Eight protons and nine neutrons in the 0g9/2 shell with a delta force: bounds on the lowest I = 9/2, T = 1/2 level

Eight protons and nine neutrons occupy one j = 9/2 orbit, a finite basis of 20 states, as in the simplest model of ⁹⁷Cd on a ⁸⁰Zr core. In MeV,
H = −2 n₀ − 0.52 n₁ − 0.48 n₂ − 0.22 n₃ − 0.25 n₄ − 0.18 n₅ − 0.15 n₆ − 0.2 n₇ − 0.08 n₈ − 0.36 n₉,
where n_J counts the pairs of angular momentum J = 0, …, 9 (isospin 1 for even J, 0 for odd). The pair energies are those of an attractive contact force whose spin-triplet strength is 0.5 times its singlet strength, scaled and rounded. Bound E, the lowest of the three levels with total spin I = 9/2 and isospin T = 1/2.

Bounds are rounded outwards (lower ones down, upper ones up). Gaps and percentages come from the printed numbers.

⟨H⟩ depends only on the mean n_J ≥ 0, so minimizing it under any conditions that every state obeys bounds E from below. There are 17·16/2 = 136 pairs, so E ≥ 136·(−2) = −272. Written as a sum over pairs, T² fixes Y = n₀ + n₂ + n₄ + n₆ + n₈ at T(T + 1)/2 + 3·17·15/8 = 96. Likewise I² fixes X = 2 n₁ + 6 n₂ + 12 n₃ + 20 n₄ + 30 n₅ + 42 n₆ + 56 n₇ + 72 n₈ + 90 n₉ at I(I + 1) + 17·15·j(j + 1) = 99/4 + 25245/4 = 6336. These sum rules give −133.440, at n₀ = 58, n₈ = 38 and n₉ = 40.

The square of the rank-k multipole operator (k = 2, …, 9) can't be negative. Recoupled into pairs, it is G_k = 17 + 2 Σ R_k(J) n_J ≥ 0, with R_k(J) = −10(−1)^J{9/2 9/2 J; 9/2 9/2 k} (a 6j symbol). The isovector one (k ≥ 1) is G′_k = 51 + 2 (Σ_(J even) − 3 Σ_(J odd)) R_k(J) n_J ≥ 0. The three holes form pairs too. In a channel of w = 2J + 1 (singlet) or 3(2J + 1) (triplet) states, reordering the operators counts h_J = n_J + w(1 − 2·17/20) ≥ 0 of them, so n₀ ≥ 21/10, n₁ ≥ 21/10, n₂ ≥ 21/2, n₃ ≥ 49/10, n₄ ≥ 189/10, n₅ ≥ 77/10, n₆ ≥ 273/10, n₇ ≥ 21/2, n₈ ≥ 357/10 and n₉ ≥ 133/10. The SO(5) quasi-spin Casimir gives n₀ = [(17 − v)(9 − v)/4 + t(t + 1) − 3/4]/10 at seniority v and reduced isospin t. State counting allows (v, t) = (1, 1/2) and (3, 1/2), with n₀ = 16/5 and 21/10, so n₀ ≤ 16/5.

Of these 28 inequalities the minimum violates 17. Each step imposes the violated one that raises the bound most. Only the closest runners-up are named, and bounds come from the unrounded minima.
1. Imposing n₀ ≤ 16/5 gives E ≥ −52.137, at n₀ = 16/5, n₂ ≈ 59.78, n₈ ≈ 33.02 and n₉ = 40. In its place, G₅ (which was −114) would give −70.285, G′₉ (which was −65) would give −73.297 and G₉ (which was −99) would give −80.377.
2. G₉ = 17 − (92378 n₀ − 75582 n₁ + 50388 n₂ − 27132 n₃ + 11628 n₄ − 3876 n₅ + 969 n₆ − 171 n₇ + 19 n₈ − n₉)/46189 is −54.6 there. Imposing G₉ ≥ 0 gives E ≥ −45.538, at n₀ = 16/5, n₁ ≈ 17.68, n₂ ≈ 36.21, n₈ ≈ 56.59 and n₉ ≈ 22.32. In its place, G′₃ (which was −100) would give −45.851, G′₁ (which was −227) would give −46.183 and G′₉ (which was −21) would give −47.281.
3. G′₉ = 51 − (92378 n₀ + 226746 n₁ + 50388 n₂ + 81396 n₃ + 11628 n₄ + 11628 n₅ + 969 n₆ + 513 n₇ + 19 n₈ + 3 n₉)/46189 is −81.7 there. Imposing G′₉ ≥ 0 gives E ≥ −41.100, at n₀ = 16/5, n₁ ≈ 5.19, n₂ ≈ 14.10, n₄ ≈ 8.95, n₆ ≈ 69.75 and n₉ ≈ 34.81. In its place, G′₂ (which was −82) would give −41.520.
4. G′₁ = 51 − (198 n₀ − 570 n₁ + 174 n₂ − 450 n₃ + 118 n₄ − 234 n₅ + 30 n₆ + 78 n₇ − 90 n₈ + 486 n₉)/99 is −153 there. Imposing G′₁ ≥ 0 gives E ≥ −35.853, at n₀ = 16/5, n₁ ≈ 4.32, n₂ ≈ 16.57, n₅ ≈ 17.06, n₆ ≈ 48.29, n₈ ≈ 27.94 and n₉ ≈ 18.63. In its place, G′₂ (which was −133) would give −37.687.
5. Imposing n₇ ≥ 21/2 gives E ≥ −35.373, at n₀ = 16/5, n₁ ≈ 4.62, n₂ ≈ 16.57, n₅ ≈ 10.66, n₆ ≈ 48.29, n₇ = 21/2, n₈ ≈ 27.94 and n₉ ≈ 14.22. In its place, G₅ (which was −20) would give −35.411.
6. G₃ = 17 − (6006 n₀ + 4550 n₁ + 2093 n₂ − 555 n₃ − 2429 n₄ − 2709 n₅ − 1120 n₆ + 1568 n₇ + 2940 n₈ − 1764 n₉)/3003 is −4.8 there. Imposing G₃ ≥ 0 gives E ≥ −35.033, at n₀ = 16/5, n₁ ≈ 5.15, n₂ ≈ 14.28, n₅ ≈ 9.88, n₆ ≈ 53.33, n₇ = 21/2, n₈ ≈ 25.19 and n₉ ≈ 14.46. In its place, n₃ ≥ 49/10 would give −35.177.
7. Imposing n₃ ≥ 49/10 gives E ≥ −34.837, at n₀ = 16/5, n₁ ≈ 3.60, n₂ ≈ 14.27, n₃ = 49/10, n₅ ≈ 5.79, n₆ ≈ 53.34, n₇ = 21/2, n₈ ≈ 25.19 and n₉ ≈ 15.21. In its place, G₅ (which was −7.5) would give −34.867.
8. Imposing n₅ ≥ 77/10 gives E ≥ −34.578, at n₀ = 16/5, n₁ ≈ 2.32, n₂ ≈ 15.47, n₃ = 49/10, n₅ = 77/10, n₆ ≈ 50.64, n₇ = 21/2, n₈ ≈ 26.69 and n₉ ≈ 14.58. In its place, G₇ (which was −1.6) would give −34.738.
9. Imposing n₄ ≥ 189/10 gives E ≥ −34.538, at n₀ = 16/5, n₁ ≈ 2.32, n₂ ≈ 11.57, n₃ = 49/10, n₄ = 189/10, n₅ = 77/10, n₆ ≈ 26.46, n₇ = 21/2, n₈ ≈ 35.87 and n₉ ≈ 14.58. In its place, n₈ ≥ 357/10 would give −34.539.
10. Imposing n₆ ≥ 273/10 gives E ≥ −34.451, at n₀ = 16/5, n₁ ≈ 2.30, n₂ ≈ 11.22, n₃ = 49/10, n₄ = 189/10, n₅ = 77/10, n₆ = 273/10, n₇ = 21/2, n₈ ≈ 35.38 and n₉ ≈ 14.60.
11. Imposing n₈ ≥ 357/10 gives E ≥ −34.362, at n₀ = 16/5, n₁ ≈ 2.54, n₂ = 109/10, n₃ = 49/10, n₄ = 189/10, n₅ = 77/10, n₆ = 273/10, n₇ = 21/2, n₈ = 357/10 and n₉ = 158/11.
Now all 28 hold, and G₉, G′₉, G′₁ and G₃ are no longer tight. The linear program's multipliers give a certificate, in which no term after the first is negative in this sector. Using Σ n_J = 136,
H = −18899/550 + (83/55) (16/5 − n₀) + (61/275) h₇ + (31/110) h₃ + (159/550) h₅ + (9/44) h₄ + (291/1100) h₆ + (7/25) h₈ + (9/275) (Y − 96) + (1/550) (X − 6336) ≥ −18899/550.
Leaving out one group at a time, the linear program falls to −34.935 without the hole pairs and to −34.925 without seniority, and can spare the G′_k, the even-rank G_k or the odd-rank G_k.

Trial states in this sector bound E from above. The one of seniority 1, with n_J ≈ 3.20, 2.18, 10.55, 5.09, 18.98, 8.00, 27.42, 10.91, 35.85, 13.82, gives E ≤ −34.039. One of greatest G₂, with n_J ≈ 2.70, 2.48, 11.31, 5.01, 18.99, 7.71, 27.30, 10.50, 35.70, 14.30, gives E ≤ −33.550. The best I = 9/2, T = 1/2 vector in 25 determinants (30 ms), with n_J ≈ 3.18, 2.25, 10.63, 5.07, 19.00, 7.92, 27.40, 10.81, 35.79, 13.96, gives E ≤ −34.074. The best vector's excess of 0.288 MeV over −34.362 comes from the certificate's terms (multiplier times value in the unrounded state), led by (61/275)·0.311 for h₇ (24%), (159/550)·0.218 for h₅ (22%), (31/110)·0.165 for h₃ (16%), (83/55)·0.0235 for (16/5 − n₀) (12%) and (7/25)·0.0925 for h₈ (9%).

For O of the form a†a†a† (T1) or a†a†a (T2), the three-body terms of O†O + OO† ≥ 0 cancel, which leaves 49 matrix conditions on the n_J, of size ≤ 10. Step 11 satisfies them all, so they gain nothing.
conditions | E ≥ | gap | time
sum rules | −133.440 | 5031% | <1 ms
linear program | −34.362 | 15% | 4 ms
+ T1 | −34.362 | 15% | 30 ms
+ T2 | −34.362 | 15% | 80 ms
Gaps to the upper bound are shares of the 1.975 MeV of binding below −32.099, the mean energy of all T = 1/2 states. So −34.362 ≤ E ≤ −34.074 MeV.

For 17 nucleons and I = 9/2, each isospin has its own value of Y, and so its own two lower bounds and upper bound:
T | levels | linear program | + T1, T2 | E ≤
1/2 | 3 | −34.37 | −34.37 | −34.07
3/2 | 2 | −33.46 | −33.43 | −33.35
This proves that T = 1/2 lies lowest, by at least 0.64 MeV.